Free energy of the spin-½ Ising ferromagnet in a tilted field on the triangular lattice with two types of bond at T = 3

The infinite triangular lattice has sites A and B in each cell (x,y). With a bare letter meaning cell 0, the bonds of type 1 are the translates of A–A(0,1), A–B, A–B(−1,0), A–B(0,−1) and A–B(−1,−1); those of type 2 are the translates of B–B(0,1). Each site has Pauli matrices X, Y, Z, and H is the sum of −ZᵢZⱼ over bonds of type 1, −(1/2) ZᵢZⱼ over bonds of type 2 and −2 Xᵢ − Zᵢ over sites. Bound f = −T ln tr e^(−H/T) per site.

Bounds are rounded outwards (lower ones down, upper ones up). Gaps and their scale Δ come from the printed numbers, and Δ is rounded up.

Cover the lattice with copies of a tile of N sites. The product of their Gibbs states gives Nf ≤ −T ln tr e^(−H_tile/T) + ⟨cut bonds⟩ (Gibbs–Bogoliubov). For a lower bound, put bonds related by H's symmetries in one class, and divide each coupling in the tile by the share of its class that the tiles keep. H is then the mean of that tiling's symmetric images, and as f is concave in H, Nf is at least the scaled tile's free energy.

The tile 1 = A, 2 = B has these levels.
on ↑↑, ↑↓, ↓↑, ↓↓, [−3, −2, −2, 0; −2, 1, 0, −2; −2, 0, 1, −2; 0, −2, −2, 1] gives −4.806, −0.612, 1, 4.419
With them unrounded, the trace is e^(1.602141) + e^(0.20404) + e^(−1/3) + e^(−1.47285) ≈ 7.1358, and the cut bonds add −0.5689, so f ≤ −3.2321. It lacks a class of bond, and so gives no lower bound.

The tile 1 = B(−1,0), 2 = A, 3 = B, 4 = A(0,1), repeated by (2,0) and (1,1), has these levels.
−11.296, −6.060, −4.806, −3.793, 1 − 2√5, −2.336, −0.612, 0.555, 1 (×2), 2.114, 2.866, 4.419, 1 + 2√5, 6.046, 8.904
With them unrounded, the trace is e^(3.77) + e^(2.02) + e^(1.60) + e^(1.26) + e^(1.16) + … ≈ 69.525, and the cut bonds add −1.6425, so f ≤ −3.5918.

These are the bounds from the tiles found to keep the most squared coupling, with times that leave out that search.
N | bonds kept | f ≥ | f ≤ | time
2 | 1 of 6 | – | −3.2321 | 0.01 s
4 | 5 of 12 | – | −3.5918 | 0.01 s
6 | 9 of 18 | −4.1662 | −3.6894 | 0.03 s
8 | 14 of 24 | −4.1503 | −3.8048 | 0.1 s
10 | 19 of 30 | −4.1467 | −3.8656 | 2 s

Now order the sites by y, then x, then letter. Give each a shield, a few earlier sites, and let h be its bonds to earlier sites plus its field. By strong subadditivity, f is at least the mean over sites of ⟨h⟩ − T[S(site and shield) − S(shield)]. Each term alone is at least −T ln λmax(R), where R is e^(−h/T) traced over the site.
A has the earlier neighbours B(−1,0), B(0,−1), A(0,−1), B(−1,−1), and R has eigenvalues 2.582 (×10), 3.627 (×5), 6.186.
B has the earlier neighbours A, B(0,−1), and R has eigenvalues 2.491 (×2), 2.736, 3.251. Its shield then grows by B(1,−1), B(−1,0).
So −(3/2) ln(6.186 × 3.251) gives f ≥ −4.51. The Markov entropy decomposition instead minimizes that mean over density matrices that agree wherever their images under H's symmetries overlap, with shields grown to k sites. Its gap to the best tiling's f ≤ −3.8656 is given relative to Δ = 2.03, the most that the best lower bound lets f lie below −T ln 2.
k | unknown averages | f ≥ | gap/Δ | time
2 | 432 | −4.1131 | 12% | 2 s
3 | 506 | −4.1127 | 12% | 2 s
4 | 767 | −4.1082 | 12% | 4 s

These are some uncertified averages in the density matrices that attain those bounds.
average | k = 2 | k = 3 | k = 4
⟨ZZ⟩ on A, A(0,1) | 0.853 | 0.853 | 0.860
⟨ZZ⟩ on A, B | 0.831 | 0.831 | 0.837
⟨ZZ⟩ on B, B(0,1) | 0.801 | 0.801 | 0.810
⟨X⟩ on A | 0.296 | 0.296 | 0.294
⟨Z⟩ on A | 0.910 | 0.910 | 0.920
⟨X⟩ on B | 0.327 | 0.326 | 0.327
⟨Z⟩ on B | 0.885 | 0.886 | 0.895
⟨ZZ⟩ on B(−1,0), B(0,−1) | 0.804 | 0.801 | 0.809
⟨ZZ⟩ on B(−1,0), A(0,−1) | 0.893 | 0.893 | 0.892

For comparison, the high-temperature series −T ln 2 − (61/16)T⁻¹ − (17/4)T⁻² − (3391/384)T⁻³ is no bound. It is set beside the bounds on f here.
T | k = 2 ≥ | tiles ≤ | series
12 | −8.741 | −8.625 | −8.670
6 | −5.093 | −4.869 | −4.953
3 | −4.114 | −3.865 | −4.150
3/2 | −4.060 | −3.952 | −8.087
3/4 | −4.060 | −3.967 | −34.091